Choosing N-representability conditions beyond P, Q and G: one empty orbital and three lone pairs of the singlet [C]1SS1

The singlet CS₂ (SMILES [C]1SS1, with its heavy atoms numbered from the left). We keep 6 electrons in 7 localized RHF/cc-pVDZ orbitals, and freeze the other 32. Filled in the mean field: 1 = s(S3), 2 = p(S2), 3 = p(S3). Empty: 4 = p(C), 5 = outer hybrid(S3), 6 = outer d(S3), 7 = outer sp(S3). Outer orbitals lie beyond the valence shells.

H = Σ h_pq E_pq + ½ Σ (pq|rs)(E_pq E_rs − δ_qr E_ps), where E_pq = a_p†a_q + b_p†b_q, and a and b annihilate up and down electrons. Our bounds are for this finite model, defined by these rounded integrals, with h_pq = h_qp, (pq|rs) = (qp|rs) = (rs|pq) and all others zero. Repulsion integrals under 12 were replaced by their mean field. All energies are in millihartree.
h11 = −2583, h22 = −1804, h33 = −2190, h44 = −1544, h55 = −1335, h66 = −1458, h77 = −1293, h16 = −13, h17 = 250, h23 = −85, h24 = −32, h25 = −125, h34 = 109, h35 = 198, h45 = −151, h67 = −44
(11|11) = 567, (11|22) = 212, (11|33) = 445, (11|44) = 259, (11|55) = 438, (11|66) = 467, (11|77) = 462, (22|22) = 451, (22|33) = 242, (22|44) = 309, (22|55) = 255, (22|66) = 250, (22|77) = 205, (33|33) = 451, (33|44) = 309, (33|55) = 399, (33|66) = 454, (33|77) = 372, (44|44) = 534, (44|55) = 282, (44|66) = 296, (44|77) = 236, (55|55) = 392, (55|66) = 405, (55|77) = 370, (66|66) = 482, (66|77) = 385, (77|77) = 405
(13|13) = 80, (14|14) = 12, (15|15) = 53, (16|16) = 45, (17|17) = 77, (24|24) = 41, (25|25) = 17, (34|34) = 41, (35|35) = 60, (36|36) = 87, (37|37) = 22, (45|45) = 20, (56|56) = 22, (57|57) = 42
(11|17) = −122, (11|24) = 16, (11|25) = 38, (11|34) = −70, (11|35) = −111, (11|45) = 50, (22|24) = −45, (22|25) = −15, (22|34) = 23, (22|35) = 16, (33|16) = 42, (33|17) = −64, (33|24) = 23, (33|25) = 33, (33|34) = −45, (33|35) = −60, (33|45) = 30, (33|67) = 14, (44|17) = −17, (44|23) = 28, (44|24) = 72, (44|34) = 72, (44|45) = −39, (55|16) = 26, (55|17) = −78, (55|25) = 27, (55|34) = −42, (55|35) = −68, (55|45) = 33, (66|16) = 36, (66|17) = −68, (66|24) = 16, (66|25) = 33, (66|34) = −53, (66|35) = −68, (66|45) = 34, (66|67) = 13, (77|17) = −82, (77|25) = 28, (77|34) = −50, (77|35) = −71, (77|45) = 34
(13|14) = −30, (13|15) = −52, (13|36) = 72, (13|46) = −23, (13|56) = −25, (13|57) = 51, (14|15) = 20, (14|36) = −26, (14|57) = −19, (15|36) = −37, (15|37) = 12, (15|46) = 13, (15|56) = 25, (15|57) = −35, (16|34) = −12, (17|34) = 19, (17|35) = 49, (17|45) = −21, (24|34) = 16, (24|45) = −12, (34|35) = 25, (34|45) = −21, (35|45) = −21, (36|37) = 13, (36|46) = −25, (36|56) = −23, (36|57) = 43, (46|57) = −13, (56|57) = −14

How cheaply can we bound the energy E of the lowest singlet to within 0.4? The variational 2-RDM (two-electron reduced density matrix) lower bound, or bootstrap, is a semidefinite program. Its unknowns are the one- and two-body moments (expectation values), and it minimizes ⟨H⟩ under conditions that the true state meets. The moments that it finds, the minimizer, need not be those of any state. They can be taken real, and averaged over spin rotations and the changes of orbitals' signs that leave H unchanged. We start with the sum rules ⟨N⟩ = 6, ⟨E_pq N⟩ = 6⟨E_pq⟩ and ⟨S²⟩ = 0, and with ⟨O†O⟩ ≥ 0 for every O that removes two electrons (the P condition), adds two (Q) or moves one (G). At each step we try further conditions, going on to larger ones, up to a limit, if none gains much. We shortlist them by their results, and from that list keep the cheapest that meets the target, or else the cheapest that gains at least two thirds as much as the best.

For orbital 1, say, α1 = a1†a1, β1 = b1†b1, α1′ = 1 − α1, n1 = E11, m1 = 2 − n1, S1 is its spin, and s1 and d1 project on single and double occupation. A configuration lists the number of electrons in each orbital. The upper bound comes from a trial state, here the lowest singlet eigenvector, at −8275.649. Its main configurations, with their weights rounded down, are 2220000 98.1%, 2202000 0.26%, 2200020 0.23%, 2022000 0.18%, 1210101 0.17%, 2201100 0.14%. Numbers are computed in floating point unless they are called proved. Proved bounds are rounded outwards. Unproved energies and gains can be off by 1 in their last digit, as we round them so that they add up. Working uses the printed numbers, an expectation value given without working uses the unrounded moments, and a 0 may be a small number rounded.

Step 1. P, Q and G give −8279.088, which leaves a gap of 3.439. We show a few of the moments, rounded, in units of 10⁻⁵. We mostly pick ones that differ a lot from the trial state's, or that a test below depends on.
moment | meaning | trial state | minimizer
d6 | outer d(S3) doubly occupied | 273 | 375
m1m2 | holes in s(S3) times holes in p(S2) | 6 | 991
m2m3 | holes in p(S2) times holes in p(S3) | 75 | 717
m2n7 | holes in p(S2) times electrons in outer sp(S3) | 4 | 645
S3·S6 | spin correlation of p(S3) and outer d(S3) | −142 | −204
E71² | a pair from s(S3) to outer sp(S3) | −6581 | −7991
E71E53 | electrons from s(S3) to outer sp(S3) and from p(S3) to outer hybrid(S3) | −7974 | −8969
Against the trial state, the minimizer changes the terms of H that move no electrons by +4.77. Among the others, it saves most on moving two electrons from s(S3) and p(S3) to outer hybrid(S3) and outer sp(S3) (−1.13), then a pair from s(S3) to outer sp(S3) (−1.09), then a pair from s(S3) to outer d(S3) (−1.08).
With K = n4 + n5 + n6 + n7 electrons excited, ⟨K(K − 1)⟩/⟨K⟩ would be 1 for double excitations alone. It is 0.98 in the trial state and 1.93 in the minimizer, whose excitations come in larger bunches.

To find the numbered tests, we scan thousands of simple inequalities at the minimizer, and pick a few that it breaks, favouring short ones with a large estimated gain. For contrast, we sometimes add one that it meets.

(1) X = β3′ + α6 − β6 takes integer values, so X(X − 1) ≥ 0.
⟨½X(X − 1)⟩ = ⟨β6 + β3′α6 − β3′β6 − α6β6⟩ = 463 + 312 − 448 − 375 = −48, which is impossible. The trial state gives 31.

(2) W = S3·S6 − S1·S6 vanishes unless outer d(S3) has an unpaired electron. If only orbital 3 has one too, W ≥ −¾, and if only 1 has, W ≥ −¼. If both have, W is 0 in the quartet and ±½√3 in the doublets. So, rounding down, W ≥ −⅞ s6.
⟨⅞ s6 + S3·S6 − S1·S6⟩ = ⅞(176) + (−204) − 75 = −125, which is impossible. The trial state gives 42.

Erdahl's T1 condition is ⟨O†O + OO†⟩ ≥ 0 for any sum O of products of three annihilators. The three-body terms cancel. T2 is like T1, but for products of a creator followed by two annihilators. T2′ extends T2 by letting each of its two squares add its own single annihilators, on any of the same orbitals, to O. Braces limit O to some orbitals. Three sets in braces give the orbitals for each of O's three factors. Doublet or quartet limits O to that spin. We can ask that a few orbitals have a positive reduced density matrix, with only the electron numbers and spins that the other orbitals can complete. Its higher moments are new unknowns, shared with any other condition on those orbitals. A triangle inequality says that the probabilities of an occupation pattern on three spin orbitals and of its opposite have a nonnegative sum.
A condition's cost is its number of Lagrange multipliers: one for an equation or inequality, and r(r + 1)/2 for each spin block with r rows, which makes 3724 for P, Q and G. Its least eigenvalue is that of its matrix at the current minimizer, in the moments' units, with a row for each distinct product of operators. Its gain is the rise in the bound when we add it and solve again. A density matrix has a row for each allowed state. Higher moments are chosen to make the least eigenvalue as large as possible, even where kept conditions share them.
To search for good orbitals for a type of condition, we estimate the gains of many choices, solve with up to three of the most promising, and list the best. Other candidates may just take the orbitals of a numbered test. In all we solve with 18 conditions, and list 10.
condition | cost | least eigenvalue | gain
density matrix of {3,6} | 15 | −12 | 0.080
(1) for every choice of orbitals | 42 | – | 0.080
density matrix of {1,3,6} | 105 | −6.4 | 0.460
(2) for every choice of orbitals | 210 | – | 0.121
T1 on {2,3,4,5} | 220 | −120 | 0.299
T1 on {2}{4,7}{1,3,4,5,6} | 235 | −85 | 0.275
density matrices of {1,3,6}, {3,4,6} and {3,6,7} | 315 | −8.0 | 0.533
T2′ on {3,6,7} | 606 | −112 | 0.262
all triangle inequalities | 728 | −61 | 0.116
doublet T1 on {2,4}{1,2,5,6}{2,3,4,6} | 780 | −121 | 0.318
We keep the density matrix of {1,3,6}, and the gap falls to 2.979.

Step 2. The unit is now 10⁻⁴.
moment | meaning | trial state | minimizer
m1m2 | holes in s(S3) times holes in p(S2) | 1 | 97
m2m3 | holes in p(S2) times holes in p(S3) | 7 | 75
m2n4 | holes in p(S2) times electrons in p(C) | 91 | 135
S3·S7 | spin correlation of p(S3) and outer sp(S3) | 4 | 9
E71² | a pair from s(S3) to outer sp(S3) | −658 | −816
⟨K(K − 1)⟩/⟨K⟩ is 1.91, against 0.98 in the trial state.

(3) The spin of p(S3) can couple to outer sp(S3) only while that holds one electron, and S3·S7 is −¾ in a singlet and ¼ in a triplet. So S3·S7 ≤ ¼ s7.
⟨¼ s7 − S3·S7⟩ = ¼(24) − 9 = −3, which is impossible. The trial state gives 2.2.

(4) This tests the amplitude for moving an electron from outer d(S3) to outer sp(S3) with the T1 operators u = a2a4a6 and v = a2a4a7, writing (u,v) for ⟨u†v + vu†⟩.
(u,u) = ⟨α2α4α6 + α2′α4′α6′⟩ = ⟨α2′ − α2′α4 − α2′α6 + α4α6⟩ = 40 − 34 − 16 + 12 = 2
(v,v) = ⟨α2α4α7 + α2′α4′α7′⟩ = ⟨α2′ − α2′α4 − α2′α7 + α4α7⟩ = 40 − 34 − 18 + 12 = 0
(u,v) = ⟨−a7†a6α2′ + a7†a6α4⟩ = −(−2) + 6 = 8
For O = u − v, (O,O) = 2 + 0 − 2(8) = −14, which is impossible. The trial state gives 1.8.

We solve with 26 conditions, and list 12. From a long list like this one we also drop some at random, but never the best of all.
condition | cost | least eigenvalue | gain
(4) with any coefficients | 3 | −7.4 | 0.092
density matrix of {3,7} | 15 | −1.4 | 0.013
(3) for every choice of orbitals | 42 | – | 0.013
T2′ on {3,7} | 81 | −2.5 | 0.003
T2 on {1,6}†{2,3}{2,4} | 126 | −16 | 0.207
T1 on {2,4,6,7} | 220 | −7.4 | 0.092
density matrices of {1,2,4}, {2,3,6} and {3,6,7} | 315 | −1.2 | 0.248
density matrices of {1,3,6}, {3,4,6} and {3,6,7} | 315 | −0.64 | 0.073
T1 on {2}{1,2,3,4}{1,3,4,5,6,7} | 639 | −11 | 0.312
doublet T1 on {2,4}{2,5,7}{1,2,3,4,5} | 741 | −11 | 0.265
T1 on {1,3,5,6,7} | 875 | −9.0 | 0.266
T1 on {1,2,3}{2,3,4}{3,4,5,6,7} | 1964 | −13 | 0.644
The last addition has cut the gain of the density matrices of {1,3,6}, {3,4,6} and {3,6,7} from 0.533 to 0.073. We keep T1 on {1,2,3}{2,3,4}{3,4,5,6,7}, and the gap falls to 2.335.

Step 3.
moment | meaning | trial state | minimizer
d7 | outer sp(S3) doubly occupied | 13 | 20
m1m2 | holes in s(S3) times holes in p(S2) | 1 | 57
m2n5 | holes in p(S2) times electrons in outer hybrid(S3) | 3 | 52
S3·S7 | spin correlation of p(S3) and outer sp(S3) | 4 | 7
E71² | a pair from s(S3) to outer sp(S3) | −658 | −792
⟨K(K − 1)⟩/⟨K⟩ is 1.68, against 0.98 in the trial state.

(5) W = 3 S1·S7 − 5 S3·S7 vanishes unless outer sp(S3) has an unpaired electron. If only orbital 1 has one too, W ≥ −9/4, and if only 3 has, W ≥ −5/4. If both have, W is −½ in the quartet and −3 or 4 in the doublets. So W ≥ −3 s7.
⟨3 s7 + 3 S1·S7 − 5 S3·S7⟩ = 3(22) + 3(−16) − 5(7) = −17, which is impossible. The trial state gives 7.3.

We solve with 9 conditions, and list 5.
condition | cost | least eigenvalue | gain
density matrix of {1,3,7} | 105 | −0.35 | 0.148
T1 on {2}{1,2,3,4}{1,3,4,5,6,7} | 639 | −0.87 | 0.003
T2 on {4,5,6,7}†{1,3}{5,6,7} | 1476 | −7.5 | 0.433
T1 on {1,6,7}{3,4,5,6}{1,3,4,5,6} | 1786 | −8.2 | 0.512
density matrices of {1,3,5,7} and {1,3,6,7} | 1804 | −0.25 | 0.957
We keep the density matrices of {1,3,5,7} and {1,3,6,7}, and the gap falls to 1.378.

Step 4.
moment | meaning | trial state | minimizer
m1m2 | holes in s(S3) times holes in p(S2) | 1 | 39
m2m3 | holes in p(S2) times holes in p(S3) | 7 | 45
m2n7 | holes in p(S2) times electrons in outer sp(S3) | 0 | 35
E52² | a pair from p(S2) to outer hybrid(S3) | −151 | −447
E61E53 | electrons from s(S3) to outer d(S3) and from p(S3) to outer hybrid(S3) | −299 | −421
Against the trial state, the minimizer changes the terms of H that move no electrons by +2.38. Among the others, it saves most on moving two electrons from s(S3) and p(S3) to outer hybrid(S3) and outer d(S3) (−0.70), then a pair from p(S2) to outer hybrid(S3) (−0.50), then a pair from p(S3) to p(C) (−0.41).
⟨K(K − 1)⟩/⟨K⟩ is 1.47, against 0.98 in the trial state.

We solve with 19 conditions, and list 12.
condition | cost | least eigenvalue | gain
density matrices of all pairs | 315 | 0.21 | 0.000
density matrices of {2,3,4}, {2,3,6}, {2,3,7} and {2,4,5} | 420 | −0.53 | 0.168
all triangle inequalities | 728 | 1.6 | 0.000
T2 on {4,5,6,7}†{1,3}{5,6,7} | 1476 | −3.6 | 0.070
T1 on {1,6,7}{3,4,5,6}{1,3,4,5,6} | 1786 | −3.4 | 0.156
T1 on {2,3,5}{1,2,3,4,5}{1,3,4,5,6} | 1960 | −4.4 | 0.136
T1 on {1,3,4,5,6,7} | 2695 | −4.7 | 0.267
T2 on {2,3,4,5,6}†{2,3,5}{2,4,6} | 4475 | −3.6 | 0.112
T1 on {1,2,3,4,5}{1,2,3,4,5}{2,3,4,5,6,7} | 4560 | −6.6 | 0.319
all of T1 | 6958 | −9.3 | 0.698
T2′ on {2,3,4,5,6} | 10455 | −14 | 0.276
T2 on {1,2,3,4,5,6}†{2,3,4,6}{2,3,4,5,6} | 12270 | −11 | 0.214
We keep all of T1, and the gap falls to 0.680.

Step 5.
moment | meaning | trial state | minimizer
m1m2 | holes in s(S3) times holes in p(S2) | 1 | 17
m2n7 | holes in p(S2) times electrons in outer sp(S3) | 0 | 18
n4n7 | electrons in p(C) times electrons in outer sp(S3) | 7 | 29
E43² | a pair from p(S3) to p(C) | −1028 | −1091
E61² | a pair from s(S3) to outer d(S3) | −366 | −410
⟨K(K − 1)⟩/⟨K⟩ is 1.20, against 0.98 in the trial state.

(6) The spin of outer d(S3) can't pair fully with p(S3) and p(C) at once. They have spin j ≤ 1, and its product with a spin ½ is at least −(j + 1)/2. So S6·(S3 + S4) ≥ −s6.
⟨s6 + S3·S6 + S4·S6⟩ = 24 + (−14) + (−8) = 2, so it holds. The trial state gives 4.7.

condition | cost | least eigenvalue | gain
(6) for every choice of orbitals | 105 | – | 0.000
density matrices of {1,2,3}, {1,2,4}, {1,2,5} and {2,3,4} | 420 | −0.06 | 0.005
T2 on {1,3,4,5,6,7}†{1,3,6}{4,5,6,7} | 11802 | −2.7 | 0.106
T2 on {1,3,4,5,6,7}†{1,3,4,6,7}{1,3,5,6,7} | 25005 | −3.6 | 0.259
We keep T2 on {1,3,4,5,6,7}†{1,3,4,6,7}{1,3,5,6,7}, and the gap falls to 0.421.

Step 6.
moment | meaning | trial state | minimizer
m1m2 | holes in s(S3) times holes in p(S2) | 1 | 18
m1n4 | holes in s(S3) times electrons in p(C) | 25 | 46
m2n7 | holes in p(S2) times electrons in outer sp(S3) | 0 | 13
E71² | a pair from s(S3) to outer sp(S3) | −658 | −676
E61E43 | electrons from s(S3) to outer d(S3) and from p(S3) to p(C) | 29 | 54
⟨K(K − 1)⟩/⟨K⟩ is 1.14, against 0.98 in the trial state.

condition | cost | least eigenvalue | gain
density matrices of {1,2,3}, {1,2,4}, {1,2,5} and {1,2,6} | 420 | 0.03 | 0.000
all of T2 | 69874 | −4.2 | 0.394
We keep all of T2, and the gap falls to 0.027.

These six additions cost 105710, and meet the target. Leaving out each addition in turn would lose 0.000, 0.000, 0.000, 0.003, 0.000 and 0.394. So T2 on {1,3,4,5,6,7}†{1,3,4,6,7}{1,3,5,6,7}, the costliest that the target can spare, could now be dropped, which would save 25005 and leave a gap of 0.027. For comparison, P, Q and G would leave 1.162 with all of T1 at a cost of 6958, or 0.030 with all of T2′ at a cost of 74781.

For the conditions that we kept, the Lagrange multipliers write H as a constant plus terms with nonnegative expectation values (a sum-of-squares certificate, too long to print). Rounding them and the trial state, checking in exact arithmetic and rounding the result outwards proves −8275.677 ≤ E ≤ −8275.649.
Evaluating the certificate in the trial state shows where the remaining gap is, rounded so as to add up: 0.001 in P, 0.001 in Q, 0.003 in G, 0.002 in all of T1 and 0.020 in all of T2. The other conditions have under 0.001 each.